Bounds on the pair-binding energy of a seven-site cluster with 12 bonds in the attractive Hubbard model

The seven sites have one orbital each, and the 12 bonds are 1–2–…–7, 1–3, 1–5, 2–5, 3–7, 4–6 and 4–7. The Hamiltonian is H = −t Σ hᵢⱼ + Σ εᵢnᵢ + U Σ nᵢ↑nᵢ↓, where hᵢⱼ = Σσ (c†ᵢσ cⱼσ + h.c.) hops along a bond. Here t = 1 and U = −1, so energies are in units of t. The site energy εᵢ is −2 on site 4, and 0 elsewhere.

E(N) is the lowest energy of this finite lattice model with N electrons and any spin. We bound Δ = E(10) + E(8) − 2E(9).

Bounds are rounded outwards (lower ones down, upper ones up). Differences and percentages come from the printed numbers.

The one-electron levels are −4.0791, −1.8785, −0.6180, 0, 1, 1.6180 and 1.9576, so nine free electrons leave an open shell, with one in the orbital at 1. Site by site, the frontier orbital is (0.71, −0.71, 0, 0, 0, 0, 0) at 1.

energy | N = 8 | N = 9 | N = 10 | second difference
free electrons | −13.1512 | −12.1512 | −11.1512 | 0.0000
least interaction energy | −4 | −4 | −5 | −1
best determinant found (upper bounds) | −15.691 | −15.046 | −14.903 | −0.502
Lanczos vector (upper bounds) | −15.770 | −15.120 | −14.975 | −0.505

The Lanczos vectors have spins 0, 1/2 and 0. To prove Δ < 0, a lower bound on E(9) must exceed the mean of its neighbours' upper bounds, −15.3725. For each N we minimize ⟨H⟩ over moments for which ⟨A†B⟩ is a positive semidefinite matrix and ⟨A†(Σnᵢ − N)⟩ = 0, averaging over the four permutations of the sites that preserve H, and verify the dual solution in interval arithmetic. For N = 9 every multiplet has a member with total Sᶻ = ½, so that is fixed too. At odd N, operators that lead to an impossible sector are set to annihilate the state. Rung 0 draws A and B from 1, cᵢσ, nᵢ, nᵢ↑nᵢ↓, cᵢ↑cᵢ↓ and the spins Sᵢ, and each later rung adds a family, all together with adjoints, spin-rotated images and i ↔ j.

rung | added | most moments | seconds | E(8) ≥ | E(9) ≥ | E(10) ≥ | Δ ≥ | Δ ≤
0 | – | 133 | 0.1 | −17.152 | −16.152 | −16.152 | −3.064 | 1.559
1 | nᵢ↓cᵢ↑ on the 7 sites | 187 | 0.1 | −15.832 | −15.210 | −15.060 | −0.652 | −0.325
2 | c†ⱼ↓cᵢ↑cᵢ↓ on the 12 bonds | 497 | 0.3 | −15.810 | −15.166 | −15.031 | −0.601 | −0.413
3 | nᵢcⱼ↑ on the 12 bonds | 933 | 1.1 | −15.782 | −15.132 | −14.985 | −0.527 | −0.481
4 | c†ᵢσ cⱼσ′ and cᵢσ cⱼσ′ on the 12 bonds | 1261 | 2.6 | −15.780 | −15.130 | −14.984 | −0.524 | −0.485
5 | c†ₖ↓cᵢ↑cᵢ↓ on the 9 pairs i, k two bonds apart | 1581 | 4.6 | −15.774 | −15.124 | −14.978 | −0.512 | −0.497
6 | nᵢcₖ↑ on the 9 pairs i, k two bonds apart | 1716 | 8.9 | −15.773 | −15.123 | −14.977 | −0.510 | −0.499
7 | Sᶻᵢcⱼ↑ + S⁻ᵢcⱼ↓ on the 12 bonds | 2508 | 18 | −15.772 | −15.122 | −14.976 | −0.508 | −0.501

Rung 1 is the first to prove Δ < 0, so no chemical potential makes N = 9 the ground state. Moving one electron between two separate copies that hold 9 each lowers their total energy by 0.501 to 0.508. The last brackets on the three energies are 0.002, 0.002 and 0.001 wide, which makes that on Δ 0.007 wide, or 1.4% of the trial states' |Δ|.

Rung 7 gives these bounds when it is told less about the sector. With only the mean number fixed, it admits an equal mixture of 8 and 10 electrons, so no list of operators could prove Δ < 0.

rung 7 with | E(8) ≥ | E(9) ≥ | E(10) ≥ | Δ ≥ | Δ ≤
no condition on Sᶻ | −15.772 | −15.143 | −14.976 | −0.508 | −0.459
only ⟨Σnᵢ⟩ = N | −15.772 | −15.375 | −14.976 | −0.508 | 0.005

These are some of the last rung's uncertified moments, with the symmetry-averaged trial states' in brackets.

moment | N = 8 | N = 9 | N = 10
⟨n₁⟩ | 0.689 (0.688) | 1.210 (1.210) | 1.731 (1.731)
⟨n₃⟩ | 1.091 (1.091) | 1.072 (1.072) | 1.053 (1.052)
⟨n₄⟩ | 1.919 (1.919) | 1.915 (1.915) | 1.911 (1.911)
⟨n₆⟩ | 1.261 (1.261) | 1.261 (1.261) | 1.261 (1.261)
Σ⟨nᵢ↑nᵢ↓⟩ | 2.712 (2.711) | 3.058 (3.057) | 3.911 (3.910)

Around other electron numbers, rung 7 gives:

N | E(N) ≥ | E(N) ≤ | Δ ≥ | trial Δ | Δ ≤
5 | −13.538 | −13.537 | – | – | –
6 | −14.664 | −14.662 | 0.745 | 0.747 | 0.751
7 | −15.041 | −15.040 | −0.356 | −0.352 | −0.350
8 | −15.772 | −15.770 | 1.377 | 1.380 | 1.384
9 | −15.122 | −15.120 | −0.508 | −0.505 | −0.501
10 | −14.976 | −14.975 | 0.895 | 0.898 | 0.900
11 | −13.933 | −13.932 | −0.336 | −0.334 | −0.332
12 | −13.224 | −13.223 | – | – | –